Stability against breakup of charges (−1, −2, −2, +5) of masses (10, 3, 2, 1) in a plane

Four point charges move in a continuous plane, with H = Σ pᵢ²/2mᵢ + Σᵢ<ⱼ qᵢqⱼ/rᵢⱼ and ħ = 1. Particles 1 to 4 have charges −1, −2, −2, +5 and masses 10, 3, 2, 1. E is the bottom of the spectrum, at zero total momentum. Labels such as 14 name groups of particles. Is there a bound state, and by how much?

All bounds are rounded outwards (lower ones down, upper ones up). Percentages come from the printed numbers and, except the first trial function's, are rounded down.

By the HVZ theorem the continuum starts at the lowest breakup into two fragments. A trial energy proves binding only against lower bounds on those. A fragment with no attraction counts as 0, and a pair with attraction −g/r and ν = 1/mᵢ + 1/mⱼ has −2g²/ν. Triples are bounded below by a verified local energy (Barta) or by their pairs. Upper bounds come from Gaussians or from their own breakups. Rounded outwards:
14: g = 5, ν = 1.1, energy [−45.455, −45.454]
24: g = 10, ν = 4/3, energy −150
34: g = 10, ν = 1.5, energy [−133.334, −133.333]
124: [−187.879, −186.747], at least 24% below its pair 24
134: [−168.724, −167.644], at least 25% below its pair 34
234: [−238.403, −237.577], at least 58% below its pair 24

The breakups are:
fragments | their charges | energy
234 + 1 | +1, −1 | [−238.403, −237.577]
124 + 3 | +2, −2 | [−187.879, −186.747]
134 + 2 | +2, −2 | [−168.724, −167.644]
13 + 24 | −3, +3 | −150
12 + 34 | −3, +3 | [−133.334, −133.333]
14 + 23 | +4, −4 | [−45.455, −45.454]
123 + 4 | −5, +5 | 0
The lowest is 234 + 1. If the lowest breakup has oppositely charged fragments, their 1/r tail binds them. Here every breakup is of that type. So the system is bound whatever a trial function gives.

A first trial function is exp(−Σ aᵢⱼrᵢⱼ²), with a₁₄ = 1.8, a₂₄ = 72, a₃₄ = 45 and the rest zero. Its kinetic energy is Σaν ≈ (1.8 × 1.1 + 72 × 4/3 + 45 × 1.5) ≈ 165.5. Each ⟨1/r⟩ is √(2π/Ω), where Ω is the pair's resistance in a network of conductances aᵢⱼ: Ω₁₂ = 0.5694, Ω₁₃ = 0.5778, Ω₁₄ = 0.5556, Ω₂₃ = 0.03611, Ω₂₄ = 0.01389, Ω₃₄ = 0.02222. The potential energy is 2 × 3.322 + 2 × 3.298 − 5 × 3.363 + 4 × 13.19 − 10 × 21.27 − 10 × 16.82 ≈ −331.7. The total, about −166.2, is 30% short of −238.403.

Sums of such Gaussians, with every aᵢⱼ locally optimized as a random search adds terms, under a growing cap on their widths, give in ball arithmetic the upper bounds U. Margins are relative, and rounded down.
Gaussians | U | margin below −238.403 | below −237.577 (no proof) | seconds
1 | −184.0 | −22.9% | −22.6% | 0.02
3 | −228.1 | −4.33% | −3.99% | 0.08
8 | −244.4 | 2.51% | 2.87% | 0.3
20 | −249.503 | 4.65% | 5.01% | 0.9
60 | −250.834 | 5.21% | 5.58% | 2.6
200 | −250.972 | 5.27% | 5.63% | 12

U first passes −238.403 with eight Gaussians. The system is bound, by at least 12.5. A separate splitting of H into triples gives E ≥ −265.26, so the binding energy is at most 27.7.

In the last trial state (⟨1/r⟩ is rounded so as to raise the energy, and ⟨r⟩ is uncertified):
pairs | qᵢqⱼ | ⟨1/r⟩ | ⟨r⟩ | ⟨r⟩ of the pair alone
12 | +2 | 14.271 | 0.115 | –
13 | +2 | 12.895 | 0.126 | –
14 | −5 | 17.882 | 0.109 | 0.110
23 | +4 | 16.034 | 0.0994 | –
24 | −10 | 28.764 | 0.0695 | 0.0667
34 | −10 | 24.335 | 0.0828 | 0.0750